A stack of two layers of electrons and holes

Fermions with the Coulomb interaction fill parallel planes, each with density 1/(πr_s²) and a neutralizing background in that plane, with no tunnelling. In Hartree units, we bound the ground-state energy per particle, ε, for d = 0.4, 1 and 2.

Layer | Height z | Charge | r_s | Flavours | Principal masses
1 | 0 | −1 | 1 | 4 | 2, 10
2 | d | 1 | 1.5 | 4 | 5

Bounds on ε are rounded outwards (lower ones down, upper ones up). Gaps and the trial's gain come from the printed numbers.

A layer with ν flavours has kinetic energy at least t = 1/(ν m r_s²), and its Fermi sea has the exchange energy −8/(3π√ν r_s), with m the masses' geometric mean and exchange reduced by the ellipse. From above, each layer is independently a sea, a polarized sea or a crystal (a polarized determinant of Gaussians on a triangular lattice). Let x be its share of the particles.

Layer | Share x | t | Exchange | Best state | Kinetic | Potential
1 | 9/13 | 0.0559 | −0.408 | polarized | 0.2236 | −0.8157
2 | 4/13 | 0.0222 | −0.283 | crystal | 0.1276 | −0.6289
So Σxt = 0.0455 and ε ≤ −0.564.

From below (Onsager, Lieb–Narnhofer), smear each charge of layer i, and its background, over a ball of radius Rᵢ, and let zᵢⱼ be the layers' distances. By Newton's theorem that can only lower repulsion, and leaves attraction alone if Rᵢ + Rⱼ ≤ zᵢⱼ. The smeared energy is positive, once the self-energies 3x/(5R) are added. A sheet's potential is −2πn|z|, so unsmearing the backgrounds costs xᵢ⟨|zᵢⱼ + h − h′| − zᵢⱼ⟩/r_s,j² for each ordered pair of layers, h and h′ being heights in their balls. Within a layer that's 18xR/(35r_s²). For hollow shells 3/5 and 18/35 become 1/2 and 2/3.

d = 0.4 | 1 | 2
R | 0.238 | 0.162
R/r_s | 0.24 | 0.11
self-energy | 1.7453 | 1.1396
own background | 0.0847 | 0.0114
Opposite charges about touch for 1–2 (0.238 + 0.162 ≤ 0.4). No two layers' balls overlap. So ε ≥ 0.0455 − 2.8849 − 0.0961, which certifies −2.936.

d = 1 | 1 | 2
R | 0.57 | 0.43
R/r_s | 0.57 | 0.29
self-energy | 0.7287 | 0.4293
own background | 0.2029 | 0.0302
Opposite charges about touch for 1–2 (0.57 + 0.43 ≤ 1). No two layers' balls overlap. So ε ≥ 0.0455 − 1.1580 − 0.2331, which certifies −1.346.

d = 2 | 1 | 2
R | 0.96 | 1.04
R/r_s | 0.96 | 0.69
self-energy | 0.4327 | 0.1775
own background | 0.3418 | 0.0731
Opposite charges about touch for 1–2 (0.96 + 1.04 ≤ 2). No two layers' balls overlap. So ε ≥ 0.0455 − 0.6102 − 0.4149, which certifies −0.980.

ε ≥ | d = 0.4 | d = 1 | d = 2
equal shells | −2.566 (R = 0.2) | −1.231 (R = 0.5) | −1.006 (R = 0.95)
unequal shells | −2.484 | −1.221 | −0.993
unequal balls | −2.936 | −1.346 | −0.980
best gap/0.610, the trial's gain over Σxt | 315% | 108% | 68%